The spinless Salpeter equation for a particle of mass 1 in the Gaussian well

In the continuum in three dimensions (ħ = c = 1), H = √(p² + 1) + V(r), with V = −2.5e^(−0.005r²). Bound the lowest level E for ℓ = 0, 1 and 3. Gaps are relative to the binding energy below 1.

Bounds are rounded outwards (lower ones down, upper ones up). Gaps and other percentages come from the printed numbers.

Two local substitutes for the root give lower bounds. One is Herbst's inequality, which in the sector ℓ is |p| ≥ C/r with C = 2Γ(ℓ/2 + 1)²/Γ(ℓ/2 + ½)². It's applied after √(p² + 1) ≥ s|p| + √(1 − s²) for any s in [0, 1]. The other uses that the square root is operator monotone: for any φ(r), 1 + p² ≥ M = 1 + φ′ + (2ℓ + 2)φ/r − φ², so H ≥ V + √M if M ≥ 0. From above, the root lies below each tangent (1 + p² + μ²)/(2μ), which gives a Schrödinger operator, and Ritz's method can take it exactly in momentum space. All bounds are proved in interval arithmetic. Brackets show the gap to the best bound on the other side.

For ℓ = 0, where the binding energy is about 2.28 (uncertified):
- With C = 2/π and s = 0.31, V + 0.31C/r ≥ −2.352, with its minimum at r ≈ 2.0, and the mass adds about 0.951, so E ≥ −1.41 (5.8%).
- φ = 17r/(100 + r²) gives M = 1 + 51/(100 + r²) − 323r²/(100 + r²)² and E ≥ −1.2842 (0.31%), tightest at r ≈ 3.2.
- φ = 20.6r/(100 + r²) − 1.066r/(25 + r²) gives M = 1 − 3.198/(25 + r²) + 61.8/(100 + r²) + 0.995644r²/(25 + r²)² + 43.9192r²/((100 + r²)(25 + r²)) − 465.56r²/(100 + r²)² and E ≥ −1.2794 (0.10%), tightest at r ≈ 0 and 3.6.
- The best φ solves a Klein–Gordon problem: a validated node count shows 1 + p² ≥ max(−1.2775 − V, 0)², so E ≥ −1.27750 (0.020%).
- The nonrelativistic tangent μ = 1 adds 1 to the level of p²/2 + V, at most −2.267548, so E ≤ −1.26754 (0.44%).
- The tangent μ = 1.11 adds about 1.005450 to the level of p²/2.22 + V, at most −2.279137, so E ≤ −1.27368 (0.17%).
- The radial function e^(−0.54r) has ⟨V⟩ ≈ −2.379064 and ⟨p²⟩ = 0.2916, so Jensen's inequality would put its kinetic term below 1.136486. Its momentum density, ∝ p²/(p² + 0.2916)⁴, gives about 1.124808, so E ≤ −1.25425 (1.0%).
- Polynomials of 4, 6 and 8 terms times e^(−1.5r) give E ≤ −1.275852, −1.277040 and −1.277054 (0.9 s).
So −1.27750 ≤ E ≤ −1.277054, a gap of 0.020%. The last Ritz step gained 3.1% of that.

For ℓ = 1, where the binding energy is about 2.14 (uncertified):
- With C = π/2 and s = 0.46, V + 0.46C/r ≥ −2.15, with its minimum at r ≈ 3.1, and the mass adds about 0.888, so E ≥ −1.27 (6.2%).
- φ = 18r/(100 + r²) gives M = 1 + 90/(100 + r²) − 360r²/(100 + r²)² and E ≥ −1.148 (0.53%), tightest at r ≈ 3.8.
- φ = 22r/(100 + r²) − 1.26r/(25 + r²) gives M = 1 − 6.3/(25 + r²) + 110/(100 + r²) + 0.9324r²/(25 + r²)² + 55.44r²/((100 + r²)(25 + r²)) − 528r²/(100 + r²)² and E ≥ −1.1408 (0.19%), tightest at r ≈ 0 and 4.2.
- The best φ gives E ≥ −1.13726 (0.027%).
- The nonrelativistic tangent μ = 1 adds 1 to the level of p²/2 + V, at most −2.115788, so E ≤ −1.11578 (1.0%).
- The tangent μ = 1.19 adds about 1.0151681 to the level of p²/2.38 + V, at most −2.1469380, so E ≤ −1.13176 (0.26%).
- The radial function r e^(−0.68r) has ⟨V⟩ ≈ −2.311456 and ⟨p²⟩ = 0.4624, so Jensen's inequality would put its kinetic term below 1.209298. Its momentum density, ∝ p⁴/(p² + 0.4624)⁶, gives about 1.196356, so E ≤ −1.11510 (1.0%).
- Polynomials of 4, 6 and 8 terms times r e^(−2r) give E ≤ −1.10894, −1.13613 and −1.13668 (1 s).
So −1.13726 ≤ E ≤ −1.13668, a gap of 0.027%.

For ℓ = 3, where the binding energy is about 1.87 (uncertified):
- With C = 9π/8 and s = 0.62, V + 0.62C/r ≥ −1.773, with its minimum at r ≈ 4.6, and the mass adds about 0.785, so E ≥ −0.99 (6.3%).
- φ = 21r/(100 + r²) gives M = 1 + 189/(100 + r²) − 483r²/(100 + r²)² and E ≥ −0.889 (0.86%), tightest at r ≈ 5.3.
- φ = 25r/(100 + r²) − 1.74r/(25 + r²) gives M = 1 − 15.66/(25 + r²) + 225/(100 + r²) + 0.4524r²/(25 + r²)² + 87r²/((100 + r²)(25 + r²)) − 675r²/(100 + r²)² and E ≥ −0.8803 (0.40%), tightest at r ≈ 0 and 5.3.
- The best φ gives E ≥ −0.87351 (0.035%).
- The nonrelativistic tangent μ = 1 adds 1 to the level of p²/2 + V, at most −1.820175, so E ≤ −0.82017 (2.9%).
- The tangent μ = 1.32 adds about 1.038788 to the level of p²/2.64 + V, at most −1.904634, so E ≤ −0.86584 (0.41%).
- The radial function r³ e^(−0.9r) has ⟨V⟩ ≈ −2.185112 and ⟨p²⟩ = 0.81, so Jensen's inequality would put its kinetic term below 1.345363. Its momentum density, ∝ p⁸/(p² + 0.81)¹⁰, gives about 1.330359, so E ≤ −0.85475 (1.0%).
- Polynomials of 4, 6 and 8 terms times r³ e^(−2r) give E ≤ −0.856448, −0.872792 and −0.872848 (1.1 s).
So −0.87351 ≤ E ≤ −0.872848, a gap of 0.035%. The last Ritz step gained 8.5% of that.

The step from ℓ = 0 to ℓ = 1 is therefore between 0.1397 and 0.1409.